Frustrating spins 5/2 on a fan of 4 triangles

All 6 sites have spin s = 5/2. H = Σ J Sᵢ·Sⱼ over 9 bonds:
J = 2 on 1–6, 2–6, 3–6, 4–6, 5–6
J = −1 on 1–2, 4–5
J = x on 2–3, 3–4
As x rises from 0, bound the first point x* at which the ground state's total spin changes.

Bounds are rounded outwards (lower ones down, upper ones up), and the intercepts and slopes of the states' lines are rounded up. Percentages come from the printed bounds.

Write H = A + xB. For x ≤ 0, Lieb–Mattis applies to the sublattices {1…5} and {6}, of spins 5×5/2 = 25/2 and 5/2, so S = 10. Let E be the lowest energy with S = 10, and F that of the other 15 sectors. Certified diagonalization (0.5 s) gives, at x = 0:
S | multiplets | energy ≥ | slope ⟨B⟩ ≤
6 | 505 | −60.001 | −9.500
7 | 405 | −65.001 | −4.750
8 | 300 | −70.001 | 0.500
9 | 204 | −75.001 | 6.250
10 | 126 | −80.001 | 12.501
11 | 70 | −58.001 | 12.501
12 | 35 | −34.001 | 12.501
13 | 15 | −8.001 | 12.501
The 8 sectors left out have energy ≥ −55.001.

Split B into solvable pieces, with S(…) summing spins:
  S₃·S(2,4) ≥ −(5/2)×(5 + 1) = −15
So B ≥ −15. By Weyl, F ≥ −75.001 − 15x while E's state at x = 0 gives E ≤ −79.999 + 12.501x, so x* ≥ 4.998/27.501 ≥ 0.181.

E and F are concave, so they lie above their chords and below their states' lines ⟨A⟩ + x⟨B⟩. The spin holds while one of E's lines is under F's chords, and has changed once one of F's lines is under E's chords. A coarse scan first finds the spin changed at x = 1, so start there.
x = 1: E ≥ −67.501 with line −79.999 + 12.501x, and F ≥ −70.905 (S = 7) with line −64.428 − 6.476x.
  −79.999 + 12.501x minus F's chord is −4.998 at 0 and 3.407 at 1, so x* ≥ 1×4.998/8.405 ≥ 0.59.
  S = 9's line from x = 0, −74.999 + 6.25x, minus E's chord is 5.002 at 0 and −1.248 at 1, so x* ≤ 1×5.002/6.25 ≤ 0.81.
x = 0.7: E ≥ −71.251 with line −79.999 + 12.501x, and F ≥ −71.054 (S = 9) with line −74.77 + 5.311x.
  [0, 0.7] is safe: at worst, at 0.7, −71.248 < −71.054.
  −79.999 + 12.501x minus F's chord is −0.1943 at 0.7 and 3.407 at 1, so x* ≥ 0.7 + 0.3×0.1943/3.6013 ≥ 0.716.
  −74.77 + 5.311x minus E's chord is 0.1987 at 0.7 and −1.958 at 1, so x* ≤ 0.7 + 0.3×0.1987/2.1567 ≤ 0.728.
x = 0.73: E ≥ −70.8751 with line −79.9999 + 12.5001x, and F ≥ −70.8947 (S = 9) with line −74.761 + 5.2964x.
  −79.9999 + 12.5001x minus F's chord is −0.19583 at 0.7 and 0.019873 at 0.73, so x* ≥ 0.7 + 0.03×0.19583/0.215703 ≥ 0.7272.
  −74.761 + 5.2964x minus E's chord is 0.19748 at 0.7 and −0.019528 at 0.73, so x* ≤ 0.7 + 0.03×0.19748/0.217008 ≤ 0.7274.

So 0.7272 ≤ x* ≤ 0.7274. The width is 0.028% of the lower end, and Weyl's bound reached 25% of that end. To first order in x, S = 9 would cross at (−75.001 + 80.001)/(12.501 − 6.25) ≈ 0.800. Classical spins start to cant near 0.727. Further diagonalization finds a ground state with S = 9 at x = 0.729; S = 7 at x = 1; S = 5 at x = 1.5, 2, 3, 5 and 10.